⁴⁴Ti in the f7/2–p3/2–p1/2–f5/2 shell model with a contact force

⁴⁴Ti is modelled as two protons and two neutrons outside an inert ⁴⁰Ca core, in the finite basis of the orbits 0f7/2, 1p3/2, 1p1/2 and 0f5/2 at ε = 0, 2.1, 4 and 6.5 MeV. They interact only through the contact force −C b³ δ(r₁ − r₂), for oscillator orbitals of length b, with C = 80 MeV. Bound the ground-state energy E, the lowest of 4,000 levels.

Bounds are rounded outwards (lower ones down, upper ones up). Gaps come from the printed numbers, and each set of other percentages is rounded to sum to 100%, counting any unlisted rest.

Some diagonal elements of the interaction V, in MeV:
f7/2–f7/2, J = 0…7: −3.89, −2.04, −0.93, −0.96, −0.45, −0.91, −0.23, −1.59
f7/2–p3/2, J = 2…5: −0.75, −0.83, −0.07, −1.46 (T = 0) and −1.13, 0, −0.35, 0 (T = 1)
p3/2–p3/2, J = 0…3: −2.88, −1.73, −0.58, −1.73
Between J = 0 pairs in f7/2, p3/2, p1/2, f5/2, V ≈ [−3.89, −1.55, −1.10, −3.37; −1.55, −2.88, −2.04, −1.34; −1.10, −2.04, −1.44, −0.95; −3.37, −1.34, −0.95, −2.92].

Average over all determinants of protons (f7/2)², neutrons (f7/2)². Pair counts times means of the unrounded V, isospin 0 then 1, are 2.25·(−1.297) + 3.75·(−0.556) for f7/2–f7/2. With Σε = 0, this centroid gives E ≤ −5.00.

H is the sum over 6 pairs of V + (ε₁ + ε₂)/3, whose lowest eigenvalues, with their (J, T), are at least −6.891 (0, 1), −6.661 (1, 0), −2.310 (3, 0) and −2.073 (2, 1). So E ≥ 6·(−6.891) ≥ −41.35. By Yang's bound one pair state holds at most 4·38/(2·40) = 19/10 pairs, so filling the multiplets gives E ≥ (57/10)·(−6.891) + (3/10)·(−6.661) ≥ −41.28.

Minimizing ⟨H⟩ over two-body density matrices that obey necessary conditions gives a lower bound. Coupled to good angular momentum, the matrix has 195 entries. D, Q and G require ⟨O†O⟩ ≥ 0 for O = aa, a†a† and a†a, and T1 and T2 require ⟨O†O + OO†⟩ ≥ 0 for a†a†a† and a†a†a, in blocks labelled by the rank and isospin of O. Where a row's optimum clearly violates a block not yet imposed, one is named.
conditions | blocks, largest size | E ≥ | gap | violated eigenvalue | time
D | 14, 8 | −41.35 | 165% | G(1, 0): −0.30 | 50 ms
DQ | 28, 8 | −41.35 | 165% | G(1, 0): −0.30 | 0.1 s
DG | 30, 13 | −21.00 | 17% | T2(7/2, 1/2): −0.024 | 0.3 s
DQG | 44, 13 | −21.00 | 17% | T2(7/2, 1/2): −0.024 | 0.3 s
+T1 | 63, 61 | −21.00 | 17% | T2(7/2, 1/2): −0.024 | 2 s
+T2 | 84, 183 | −19.36 | 4.7% | – | 38 s
From above, Hartree–Fock (0.2 s) gives −11.04 and diagonalization (4,000 states, 0.1 s) gives −18.71. So −19.36 ≤ E ≤ −18.71 MeV, with the lower bound from the +T2 row, whose own certificate isn't printed. Gaps to that upper bound are shares of 13.71 MeV, the trial state's gain below the centroid.

In the trial state, the DQG certificate's squares make up its gap of 2.29 MeV (D 51%, G 49%). Of its 16 G blocks, these matter most. Listed, from unrounded values, are the lowest eigenvalue at the DQ optimum, the MeV lost if the block is dropped, its squares' value in the trial state, and the main transitions in its leading square.
block | eigenvalue | loss | value | transitions
(1, 0) | −0.30 | 1.1 | 0.08 | 45% f5/2→f5/2, 22% f7/2→f7/2, 21% f5/2→f7/2
(0, 1) | 0.11 | 0.15 | <0.001 | 38% f7/2→f7/2, 33% f5/2→f5/2, 19% p3/2→p3/2
(3, 0) | −0.30 | 0.098 | 0.20 | 34% f7/2→f7/2, 25% f5/2→f7/2, 25% f5/2→f5/2
(2, 0) | −0.22 | 0.050 | 0.20 | 39% p3/2→f7/2, 20% f5/2→p1/2, 20% f7/2→p3/2
(5, 0) | −0.30 | 0.049 | 0.18 | 56% f5/2→f7/2, 26% f7/2→f7/2, 10% f7/2→f5/2
(1, 1) | 0.00 | 0.024 | 0.04 | 45% f5/2→f7/2, 16% f7/2→f7/2, 9% p1/2→p3/2
(4, 0) | −0.22 | 0.023 | 0.26 | 30% p1/2→f7/2, 28% f5/2→p3/2, 15% p3/2→f7/2
(6, 0) | −0.17 | 0.013 | 0.15 | 81% f5/2→f7/2, 19% f7/2→f5/2

The orbits' occupations (uncertified), and the number of pairs in the fullest J = 0 isotriplet, with I the total spin:
optimum | f7/2 | p3/2 | p1/2 | f5/2 | pairs | ⟨I²⟩
DQ | 2.37 | 0.70 | 0.26 | 0.67 | 6.00 | −91.9
DQG | 2.77 | 0.62 | 0.19 | 0.41 | 2.01 | 0.3
+T1 | 2.77 | 0.62 | 0.19 | 0.41 | 2.01 | 0.3
+T2 | 2.90 | 0.52 | 0.16 | 0.42 | 1.51 | 0.7
Hartree–Fock | 3.06 | 0.55 | 0.13 | 0.25 | 0.48 | 32.2
diagonalization | 2.97 | 0.44 | 0.14 | 0.45 | 1.54 | 0

The lowest level of each of these spins, with the same H, has these two lower bounds and upper bound:
I | DQG | +T2 | E ≤
0 | −20.99 | −19.24 | −18.71
2 | −20.76 | −19.13 | −15.14
4 | −20.01 | −18.26 | −13.61
6 | −18.60 | −16.63 | −12.78
8 | −16.18 | −14.12 | −7.43
10 | −12.38 | −10.57 | −5.88
These figures can't order I = 2 against I = 0. Above the I = 0 level, I = 4 lies at 0.45 to 5.63, I = 6 lies at 2.08 to 6.46 and I = 8 lies at 4.59 to 11.81 MeV, and I = 10 lies above it too.